15 strictly correlated electrons in a Gaussian dot with a dome-shaped core

In the continuous plane, 15 electrons have a density ρ that is the sum of a part ∝ (1 − r²/4)^(3/2) for r < 2, holding 1.5, and a part ∝ exp(−r²/4), holding 13.5. Pairs at distance d repel with w = 1/d. V is the least mean repulsion of any plan, a joint distribution of the 15 positions with density ρ.

Bounds on V are rounded outwards (lower ones down, upper ones up), and percentages come from the printed numbers unless stated otherwise.

A first bound uses only ∫r²ρ = 1.5·(8/7) + 13.5·4 = 390/7. As Σ_{i<j} d² = 15Σ|r_i|² − |Σr_i|², the mean d² of the 105 pairs is at most (1/7)·(390/7) ≈ 7.96, and since w is falling and convex in d², V is at least 105 times w at that d²: V ≥ 37.2.

Upper bounds. The mean number N(r) within r is 1, 2, … at r = 0.490, 0.705, 0.880, 1.04, 1.19, 1.33, 1.48, 1.64, 1.81, 1.99, 2.21, 2.45, 2.76, 3.23. Cut ρ into 1500 thin annuli of equal weight, deal them into 100 equally likely configurations, optimize each one's angles and rotate it at random. Placing electrons at N(r) = t, 1 + t, 2 + t, … for 0 < t < 1 gives V ≤ 52.045, the zigzag t, 2 − t, 2 + t, 4 − t, 4 + t, … gives 51.949, and annealing the deal gives 51.912 (8 s).

Lower bounds. Suppose w ≥ g = u(r) + u(r′) + Σ_{l≤L} K_l(r, r′) cos lθ at all radii and mutual angles θ, where each kernel K_l is positive semidefinite. Summed over all pairs and self-pairs, its term is a sum of squared multipole moments, which average at least those of ρ (zero for l > 0). So V ≥ 14∫ρu + ½∬ρρK₀ − ½Σ∫ρK_l(r, r). A semidefinite program finds g in 20 radial splines, and interval arithmetic checks it everywhere, lowering it slightly where needed. Gaps to the best plan are relative to its repulsion:
L | unknowns | V ≥ | gap | time | g at r = r′ = 1.6
0 | 210 | 36.357 | 30% | 5 s | 0.312
1 | 420 | 46.230 | 11% | 8 s | 0.440 + 0.189 cos θ
2 | 630 | 49.757 | 4.2% | 9 s | 0.514 + 0.292 cos θ + 0.090 cos 2θ
3 | 840 | 51.142 | 1.5% | 9 s | 0.563 + 0.365 cos θ + 0.148 cos 2θ + 0.047 cos 3θ
4 | 1050 | 51.656 | 0.49% | 12 s | 0.596 + 0.418 cos θ + 0.189 cos 2θ + 0.079 cos 3θ + 0.025 cos 4θ
6 | 1470 | 51.860 | 0.10% | 19 s | 0.626 + 0.467 cos θ + 0.229 cos 2θ + 0.111 cos 3θ + 0.049 cos 4θ + 0.018 cos 5θ + 0.004 cos 6θ
8 | 1890 | 51.861 | 0.098% | 24 s | 0.627 + 0.468 cos θ + 0.230 cos 2θ + 0.112 cos 3θ + 0.050 cos 4θ + 0.019 cos 5θ + 0.005 cos 6θ
Terms of g under 0.0005 in size are left out.

So 51.861 ≤ V ≤ 51.912. What follows is uncertified. In the best plan, multipole fluctuations account for 18% of the unrounded gap (l = 1), 7% (l = 2), 2% (l = 3) and 3% (l = 4). The rest is any other l, w − g on the plan's pairs, and discretization.

The bound's derivative approximates the Kantorovich potential v = δV/δρ; a trap −v would balance the repulsion. The last three columns are averages over the best plan, for an electron at r and for the count within r:
r | N(r) | ρ | v − v(4.1) | r² × outward force | distance to nearest neighbour | count's variance
0.22 | 0.21 | 1.4 | 7.13 | 0.04 | 0.87 | 0.2
0.38 | 0.61 | 1.3 | 6.98 | 0.18 | 0.87 | 0.2
0.73 | 2.13 | 1.2 | 6.42 | 1.13 | 0.91 | 0.3
0.99 | 3.69 | 1.0 | 5.83 | 2.43 | 0.95 | 0.2
1.2 | 5.09 | 0.90 | 5.28 | 3.84 | 1.0 | 0.2
1.4 | 6.45 | 0.77 | 4.74 | 5.37 | 1.0 | 0.3
1.7 | 8.38 | 0.57 | 3.92 | 7.73 | 1.1 | 0.4
2 | 10.03 | 0.40 | 3.16 | 9.68 | 1.2 | 0.4
2.3 | 11.40 | 0.29 | 2.47 | 11.18 | 1.4 | 0.2
2.7 | 12.82 | 0.17 | 1.70 | 12.45 | 1.6 | 0.6
3.5 | 14.37 | 0.050 | 0.585 | 13.84 | 2.1 | 0.2
4.1 | 14.80 | 0.016 | 0 | 14.14 | 2.6 | 0.2

How closely the rounded series for g follow w at r = r′ = 1.6 (rounded and not yet lowered, they can slightly exceed it):
θ | w | L = 1 | L = 2 | L = 4 | L = 8
15° | 2.394 | 0.623 | 0.874 | 1.232 | 1.387
30° | 1.207 | 0.604 | 0.812 | 1.040 | 1.101
45° | 0.817 | 0.574 | 0.720 | 0.811 | 0.815
60° | 0.625 | 0.535 | 0.615 | 0.619 | 0.624
75° | 0.513 | 0.489 | 0.512 | 0.497 | 0.513
90° | 0.442 | 0.440 | 0.424 | 0.432 | 0.442
105° | 0.394 | 0.391 | 0.360 | 0.392 | 0.393
120° | 0.361 | 0.346 | 0.323 | 0.359 | 0.361
150° | 0.324 | 0.276 | 0.306 | 0.316 | 0.323
180° | 0.312 | 0.251 | 0.312 | 0.313 | 0.313

Each program's dual is a relaxed pair distribution. In any plan 15 + 2⟨Σ_{i<j} cos lθ⟩ is a mean square, but these distributions need to keep it nonnegative only for l ≤ L:
l | L = 1 | L = 2 | L = 4 | L = 8 | plan
1 | 0.1 | 0.2 | 0.1 | 0.04 | 0.2
2 | −186 | 0.3 | 1.6 | 1.6 | 1.8
3 | 54 | −170 | 0.2 | 1.5 | 1.6
4 | 200 | 70 | 8 | 1.0 | 0.7
5 | −46 | 26 | −109 | 16 | 22
6 | −144 | 159 | 95 | 4 | 2.6